Bounds from concavity in the ionic Hubbard model on the Lieb ladder at n = 3/5

Spin-½ electrons move on an infinite one-dimensional lattice with sites A, B, C, D and E in each cell. Each cell's bonds, with the far end's cell offset in brackets, are of two types:
  α: A–C, B–D, C–A(1), D–B(1)
  β: A–E, B–E
Coordination numbers are 3 for A and B, and 2 for C, D and E.

  H = −Σ_bonds t T_ij + Σ_sites [U d_i + ε n_i],

with T_ij = Σ_σ (c†_iσ c_jσ + h.c.), n_i = n_i↑ + n_i↓ and d_i = n_i↑ n_i↓. Here t = 1 and U = 8; ε = −0.5 on A and B; ε = 0.5 on C, D and E. There are n = 3/5 electrons per site, or 3 per cell, and e is the ground-state energy per site. Let x = 0.5 be the size of ε. What do energy bounds at other values of x prove about w = ⟨∂H/∂x⟩ per site, in any ground state at x = 0.5?

Bounds on e and w are rounded outwards (lower ones down, upper ones up). Gaps come from the printed numbers.

Here w = −0.4⟨n_i on A and B⟩ + 0.4⟨n_i on C and D⟩ + 0.2⟨n_i on E⟩, averaged over equivalent terms. The ground state at x = 0.5 is a trial state at any other x, so e(x) ≤ e(0.5) + (x − 0.5)w. A lower bound at a larger x therefore limits w from below, and one at a smaller x from above.

Lower bounds come from Anderson's argument. In a symmetry-averaged state equivalent terms have equal means, so one cell of H − μ Σ n_i has the same mean as any cluster operator h with the same total coefficient for each type of term. That mean is at least the lowest level of h over all particle numbers. The equivalent sites are A ~ B and C ~ D. The coefficients are optimized on the sites C0 A1 C1 E1, and then on A0 C0 D0 A1 B1 C1 D1 E1, there with T_ij and S_i·S_j allowed on further pairs (S_i the spin at i), in 20 s a point. Sites are named by position, so B1 is site B of cell 1. Upper bounds are from matrix-product states of bond dimension up to 56. The gap between the two is given relative to the energy that the upper bound gains over uncorrelated sites, filled at random so as to minimize just the on-site terms.

At x = 0.5, with sites numbered from 1 as listed, the coefficients on four sites, at μ = 1.055, round to
  h = −4(T_12 + T_23)/2 − 2 T_24 + 16 d_2 + 16(d_1 + d_3)/2 + 8 d_4 − 3.11 n_2 − 1.11(n_1 + n_3)/2 − 0.555 n_4.
With 0, 1, 2, … electrons the lowest levels are about 0.00, −5.52, −7.914, −7.913, −7.27, −0.68, 6.26, 15.88, 30.45. The proved minimum gives e ≥ [−7.9136 + 1.055 × 3]/5 ≥ −0.950.

At x = 1, the coefficients on four sites, at μ = 1.515, round to
  h = −4(T_12 + T_23)/2 − 2 T_24 + 16 d_2 + 16(d_1 + d_3)/2 + 8 d_4 − 5.03 n_2 − 1.03(n_1 + n_3)/2 − 0.515 n_4.
The levels are about 0.00, −6.91, −9.481, −9.481, −9.05, −2.63, 4.32, 13.74, 26.85. The proved minimum gives e ≥ [−9.4810 + 1.515 × 3]/5 ≥ −0.988.

The table's other lower bounds, including all those on 8 sites, come from separate certificates that are not shown. Unless stated otherwise, what follows uses the better lower bound in each row.
x | lower bound, 4 sites | lower bound, 8 sites | upper bound | uncorrelated sites | gap
0 | −0.955 | −0.873 | – | – | –
0.125 | −0.949 | −0.862 | – | – | –
0.25 | −0.947 | −0.854 | −0.784 | −0.050 | 9.5%
0.375 | −0.947 | −0.850 | – | – | –
0.5 | −0.950 | −0.847 | −0.777 | −0.100 | 10%
0.75 | −0.964 | −0.851 | – | – | –
1 | −0.988 | −0.863 | −0.796 | −0.200 | 11%
1.5 | −1.060 | −0.912 | – | – | –
2 | −1.157 | −0.987 | – | – | –

The chords from x = 0.5 are:
  to 0: w ≤ (−0.777 + 0.873)/0.5 ≤ 0.192
  to 0.125: w ≤ (−0.777 + 0.862)/0.375 ≤ 0.227
  to 0.25: w ≤ (−0.777 + 0.854)/0.25 ≤ 0.308
  to 0.375: w ≤ (−0.777 + 0.850)/0.125 ≤ 0.584
  to 0.75: w ≥ (−0.851 + 0.777)/0.25 ≥ −0.296
  to 1: w ≥ (−0.863 + 0.777)/0.5 ≥ −0.172
  to 1.5: w ≥ (−0.912 + 0.777) ≥ −0.135
  to 2: w ≥ (−0.987 + 0.777)/1.5 ≥ −0.140
So −0.135 ≤ w ≤ 0.192, from x = 1.5 and 0. The trial state has 0.003 (uncertified). With four sites the range is −0.254 to 0.356. The short chord to 0.75 is not the best, and over so small a step the gap 0.07 amounts to 0.28 in w.

At x = 0.25 the best chords go to 1.5 and 0: w ≥ (−0.912 + 0.784)/1.25 ≥ −0.103 and w ≤ (−0.784 + 0.873)/0.25 ≤ 0.356, against 0.050 in the trial state.
At x = 1 the best chords go to 2 and 0.125: w ≥ (−0.987 + 0.796) ≥ −0.191 and w ≤ (−0.796 + 0.862)/0.875 ≤ 0.076, against −0.075 in the trial state.
These two ranges overlap, so they do not prove that w changes at all. Concavity also fills in the table: e(0.625) is at least the average of −0.847 and −0.851, so at least −0.849, and at most −0.777 + 0.125 × (0.192) ≤ −0.753.